Ground-state phase diagram of the hard-core lattice gas on the checkerboard lattice

The infinite checkerboard lattice consists of the integer points (x, y) with x + y odd, with metric R² = x² + y². Only symmetries that also keep the grid of points with x and y both even count. Each site has an occupation n = 0 or 1, and H = Σ V nᵢnⱼ − Σ μ nᵢ, counting each pair once, with couplings labelled by symmetry class. No two particles may form a pair of class 1, 2 or 2′.

class | R² | example | pairs per site
1 | 2 | (1,0) to (0,1) | 2
2 | 4 | (−1,0) to (1,0) | 1
2′ | 4 | (0,1) to (2,1) | 1
3 | 8 | (−1,0) to (1,2) | 2
4 | 10 | (3,0) to (0,1) | 4
5′ | 16 | (0,1) to (4,1) | 1

Bound the ground-state energy per site, E₀, for all real V₃, V₄, V₅′ and μ.

With spatial averages θ = ⟨n⟩ and P = ⟨nᵢnⱼ⟩, the energy per site is E = −μθ + 2V₃P₃ + 4V₄P₄ + V₅′P₅′. An inequality that holds in every state of a small cluster can be averaged over all the cluster's symmetry images. That makes it a linear constraint on these moments in any configuration, periodic or not. Below, a, b, c, … are the values on a cluster's sites, in order, and brackets give the classes of their pairs.

On the right triangle a (0,−1), b (−2,1), c (2,1) [ab, ac in class 3; bc in 5′], the integer N = b+c−a has ⟨N⟩ = θ and ⟨N²⟩ = 3θ − 4P₃ + 2P₅′, so N(N−1) ≥ 0 gives L₁ = θ − 2P₃ + P₅′ ≥ 0.
On the 4-site cluster a (1,0), b (0,1), c (4,1), d (1,2) [ab, ad, bd excluded; ac, cd in 4; bc in 5′], N = a+b−c+d has ⟨N⟩ = 2θ and ⟨N²⟩ = 4θ − 4P₄ − 2P₅′, so N(N−1) ≥ 0 gives L₂ = θ − 2P₄ − P₅′ ≥ 0.
On a (−1,0), b (1,0), c (−2,1), d (0,1), e (2,1), f (−1,2), g (1,2) [ab, ac, ad, af, bd, be, bg, cd, cf, de, df, dg, eg, fg excluded; ag, bf in 3; ae, bc, cg, ef in 4; ce in 5′], N = a+b+c+d+e+f+g has ⟨N⟩ = 7θ and ⟨N²⟩ = 7θ + 4P₃ + 8P₄ + 2P₅′, so (N−1)(N−2) ≥ 0 gives L₃ = 1 − 7θ + 2P₃ + 4P₄ + P₅′ ≥ 0.
On a (0,−1), b (2,−1), c (−1,0), d (1,0), e (0,1), f (2,1), g (1,2) [ab, ac, ad, ae, bd, bf, cd, ce, de, df, dg, ef, eg, fg excluded; af, be, cg in 3; ag, bc, bg, cf in 4], N = a+b+c+d+e+f+g has ⟨N⟩ = 7θ and ⟨N²⟩ = 7θ + 6P₃ + 8P₄, so (N−1)(N−2) ≥ 0 gives L₄ = 1 − 7θ + 3P₃ + 4P₄ ≥ 0.
On a (0,−1), b (−1,0), c (1,0), d (−2,1), e (0,1), f (2,1), g (−1,2), k (1,2) [ab, ac, ae, bc, bd, be, bg, ce, cf, ck, de, dg, ef, eg, ek, fk, gk excluded; ad, af, bk, cg in 3; ag, ak, bf, cd, dk, fg in 4; df in 5′], N = a+b+c+d+e+f+g+k has ⟨N⟩ = 8θ and ⟨N²⟩ = 8θ + 8P₃ + 12P₄ + 2P₅′, so (N−1)(N−2) ≥ 0 gives L₅ = 1 − 8θ + 4P₃ + 6P₄ + P₅′ ≥ 0.
On a (1,−2), b (0,−1), c (2,−1), d (−1,0), e (1,0), f (−2,1), g (0,1), k (2,1), l (−1,2), m (1,2), add these lines, whose means follow the arrows:
  −(b + c + d + e + g + k + l + m) → −8θ
  bk + cg + dm + el → 4P₃
  ak + bl + bm + cd + cm + dk + fm + kl → 8P₄
  cl − af → 0, in a further class 6, with R² = 18
Over 43 allowed states the least sum is −1, so L₆ = 1 − 8θ + 4P₃ + 8P₄ ≥ 0.

These, with the obvious P₃ ≥ 0, P₄ ≥ 0 and P₅′ ≥ 0, enclose a polytope with 9 vertices. As E is linear, its least value at a vertex bounds E₀ from below.

vertex | k with Lₖ = 0 | θ | P₃ | P₄ | P₅′ | E
I | 1, 2 | 0 | 0 | 0 | 0 | 0
II | 1, 2, 3, 4, 6 | 1/4 | 1/4 | 0 | 1/4 | (2V₃ + V₅′ − μ)/4
III | 1, 3, 5, 6 | 1/6 | 1/12 | 0 | 0 | (V₃ − μ)/6
IV | 1, 2, 3 | 1/4 | 1/8 | 1/8 | 0 | (V₃ + 2V₄ − μ)/4
V | 2, 6 | 1/8 | 0 | 0 | 1/8 | (V₅′ − μ)/8
VI | 5, 6 | 1/8 | 0 | 0 | 0 | −μ/8
VII | 2, 3, 4, 5 | 1/5 | 0 | 1/10 | 0 | (2V₄ − μ)/5
VIII | 2, 4, 5, 6 | 1/6 | 0 | 1/24 | 1/12 | (2V₄ + V₅′ − 2μ)/12
IX | 3, 4, 5, 6 | 3/16 | 1/16 | 1/32 | 1/16 | (2V₃ + 2V₄ + V₅′ − 3μ)/16

Periodic structures realize these:
I: the empty lattice.
II: particles only at (1,0), with periods (2,2), (2,−2) (4-site √2×√2 cell).
III: particles only where 2x + y ≡ 0 mod 6 (6-site cell).
IV: particles only where 3x + y ≡ 1 mod 8 (8-site cell).
V: particles only at (1,0), with periods (4,0), (0,4) (8-site 2×2 cell).
VI: particles only where 2x + y ≡ 0 mod 8 (8-site cell).
VII: particles only where 2x − y ≡ 0 mod 5 (10-site √5×√5 cell).
VIII: particles only where 3x − y ≡ 1 mod 12 (12-site cell).
IX: particles only where 4x + y ≡ 0, 6, 15 mod 16 (16-site cell).

As all 9 are realized, the bound is always exact. A realized vertex is a ground state wherever no adjacent vertex (in brackets) is lower, for example:
VII: μ ≥ 2V₄ (I), 10V₃ + 5V₅′ ≥ 8V₄ + μ (II), 5V₃ + μ ≥ 12V₄ (III), 5V₃ + 2V₄ ≥ μ (IV), 3μ ≥ 16V₄ (VI), 5V₅′ + 2μ ≥ 14V₄ (VIII), 10V₃ + 5V₅′ + μ ≥ 22V₄ (IX).
VIII: 6V₃ + 2V₅′ ≥ 2V₄ + μ (II), V₅′ + μ ≥ 4V₄ (V), μ ≥ 4V₄ + 2V₅′ (VI), 14V₄ ≥ 5V₅′ + 2μ (VII), 6V₃ ≥ 2V₄ + V₅′ + μ (IX).
IX: 6V₃ + 3V₅′ ≥ 2V₄ + μ (II), 2V₃ + μ ≥ 6V₄ + 3V₅′ (III), 22V₄ ≥ 10V₃ + 5V₅′ + μ (VII), 2V₄ + V₅′ + μ ≥ 6V₃ (VIII).

The last table starts from the box in which each moment has its own range, and admits the Lₖ by cluster size. It counts the region's vertices and those that a structure realizes. The searches whose results were kept took 0.1 s, with candidate clusters and inequalities already listed.

inequalities | vertices | realized | relative volume
none | 16 | 1 | 19400
up to 3 sites | 14 | 1 | 9700
up to 4 sites | 7 | 1 | 808
up to 7 sites | 7 | 5 | 1.07
up to 8 sites | 8 | 6 | 1.04
up to 10 sites | 9 | 9 | 1.00